Testing second-order perturbation theory for a hindered plane rotor

(a) A plane rotor has H = −d²/dθ² + V with V = −3 cos θ − (1/2) cos 2θ, on 2π-periodic functions and in units of its rotational constant. E₀ is its lowest energy among states odd in θ. Let C be the energy through second order in P = V. First order is too high and the second-order term is negative, which suggests E₀ ≥ C. Prove or refute this.
(b) As in (a), with V = −3 cos θ − cos 2θ.

Bounds are rounded outwards (lower ones down, upper ones up), and in the proof C is rounded towards E₀. Gaps and percentages come from the rounded numbers as printed.

(a) Writing ψ = f(θ) sin θ turns H into −∇² + V on f, where ∇²f = f″ + 2f′ cot θ, with weight sin²θ, and V gains the constant 1. With c = cos θ ∈ [−1, 1] and the constant 1 included, V = −c² − 3c + 3/2.

Without P = −c² − 3c + 1/2 the state is φ = 1, at energy 1. Averaging over the normalized measure, ⟨cⁿ⁺²⟩/⟨cⁿ⟩ = (n + 1)/(n + 4) and odd moments vanish, so ⟨c²⟩ = 1/4 and ⟨c⁴⟩ = 1/8. Then the first order is ⟨−c² − 3c + 1/2⟩ = −1/4 + 1/2 = 1/4. The correction gφ solves −∇²g = c² + 3c − 1/4, and matching powers gives g = c²/8 + c. The second order is
  ⟨g(P − 1/4)⟩ = ⟨−c⁴/8 − 11c³/8 − 95c²/32 + c/4⟩ = −1/64 − 95/128 = −97/128
so C = 1 + 1/4 − 97/128 = 63/128 < 0.4922.

For real W(θ), integrating ‖f′ + Wf‖² by parts gives H = A†A + U, with A = d/dθ + W and U = V + div W − W², where div W = W′ + 2W cot θ. As A†A ≥ 0, E₀ ≥ inf U, and a number lies under U if the difference can be written with no negative term. With W = a sin θ, U = (a² − 1)c² + (3a − 3)c + 3/2 − a², and inf U is largest near a = 1.00. For W = sin θ,
  div W = 3c and W² = 1 − c²
  U = 1/2
so E₀ ≥ 1/2 = 0.5. That exceeds C, so the claim is true here.

Upper bound. The mean energy of any trial state is at least E₀. Take f = 1 + c, so that f′ = −sin θ. Averaging over the normalized measure, ⟨cⁿ⁺²⟩/⟨cⁿ⟩ = (n + 1)/(n + 4) and odd moments vanish, so ⟨c²⟩ = 1/4 and ⟨c⁴⟩ = 1/8. Then
  norm = ⟨c² + 2c + 1⟩ = 1/4 + 1 = 5/4
  kinetic = ⟨−c² + 1⟩ = −1/4 + 1 = 3/4
  potential = ⟨−c⁴ − 5c³ − 11c²/2 + 3/2⟩ = −1/8 − 11/8 + 3/2 = 0
and E₀ ≤ (3/4)/(5/4) = 3/5 = 0.6.

A more flexible state does better. Take f = 1 + 9c/8 + c²/2, so that f′ = (−c − 9/8) sin θ. With ⟨c⁶⟩ = 5/64 as well,
  norm = ⟨c⁴/4 + 9c³/8 + 145c²/64 + 9c/4 + 1⟩ = 1/32 + 145/256 + 1 = 409/256
  kinetic = ⟨−c⁴ − 9c³/4 − 17c²/64 + 9c/4 + 81/64⟩ = −1/8 − 17/256 + 81/64 = 275/256
  potential = ⟨−c⁶/4 − 15c⁵/8 − 337c⁴/64 − 471c³/64 − 557c²/128 + 3c/8 + 3/2⟩ = −5/256 − 337/512 − 557/512 + 3/2 = −17/64
and E₀ ≤ (275/256 − 17/64)/(409/256) = 207/409 < 0.5062.

So 0.5000 ≤ E₀ ≤ 0.5062, a gap of 0.16% of the height above the bottom of the well (4.00). Numerically (uncertified) E₀ ≈ 0.50000. On the same scale the lower bound misses it by under 0.001%, and the upper bounds 0.6000 and 0.5062 by 2.5% and 0.16%. C ≈ 0.49219 lies below the numerical E₀ by 0.20% of that scale.

(b) With c = cos θ ∈ [−1, 1] and the constant 1 included, V = −2c² − 3c + 2.

Without P = −2c² − 3c + 1 the state is φ = 1, at energy 1. Averaging over the normalized measure, ⟨cⁿ⁺²⟩/⟨cⁿ⟩ = (n + 1)/(n + 4) and odd moments vanish, so ⟨c²⟩ = 1/4 and ⟨c⁴⟩ = 1/8. Then the first order is ⟨−2c² − 3c + 1⟩ = −1/2 + 1 = 1/2. The correction gφ solves −∇²g = 2c² + 3c − 1/2, and matching powers gives g = c²/4 + c. The second order is
  ⟨g(P − 1/2)⟩ = ⟨−c⁴/2 − 11c³/4 − 23c²/8 + c/2⟩ = −1/16 − 23/32 = −25/32
so C = 1 + 1/2 − 25/32 = 23/32 > 0.718.

Take f = 1 + c + c²/2, so that f′ = (−c − 1) sin θ. Averaging over the normalized measure, ⟨cⁿ⁺²⟩/⟨cⁿ⟩ = (n + 1)/(n + 4) and odd moments vanish, so ⟨c²⟩ = 1/4, ⟨c⁴⟩ = 1/8 and ⟨c⁶⟩ = 5/64. Then
  norm = ⟨c⁴/4 + c³ + 2c² + 2c + 1⟩ = 1/32 + 1/2 + 1 = 49/32
  kinetic = ⟨−c⁴ − 2c³ + 2c + 1⟩ = −1/8 + 1 = 7/8
  potential = ⟨−c⁶/2 − 11c⁵/4 − 13c⁴/2 − 8c³ − 4c² + c + 2⟩ = −5/128 − 13/16 − 1 + 2 = 19/128
and E₀ ≤ (7/8 + 19/128)/(49/32) = 131/196 < 0.669. That is less than C, so the claim is false.

A valid lower bound. With W = (bc + a) sin θ, U = b²c⁴ + 2abc³ + (a² − b² + 4b − 2)c² + (−2ab + 3a − 3)c − a² − b + 2, and inf U is largest near a = 1.02 and b = 0.214. For W = (17c/80 + 41/40) sin θ,
  div W = 17c²/20 + 123c/40 − 17/80 and W² = −289c⁴/6400 − 697c³/1600 − 1287c²/1280 + 697c/1600 + 1681/1600
  U = 289c⁴/6400 + 697c³/1600 − 37c²/256 − 577c/1600 + 1179/1600
  U − 9/16 = (c + 1)[(c − 2/3)²(289c/6400 + 259/768) + (363/3200)(c − 46/99)²] ≥ 0
so E₀ ≥ 9/16 > 0.562.

So 0.562 ≤ E₀ ≤ 0.669, a gap of 2.3% of the height above the bottom of the well (4.64). Numerically (uncertified) E₀ ≈ 0.6369. On the same scale the lower bound misses it by 1.6%, and the upper by 0.69%. C ≈ 0.7188 lies above the numerical E₀ by 1.8% of that scale.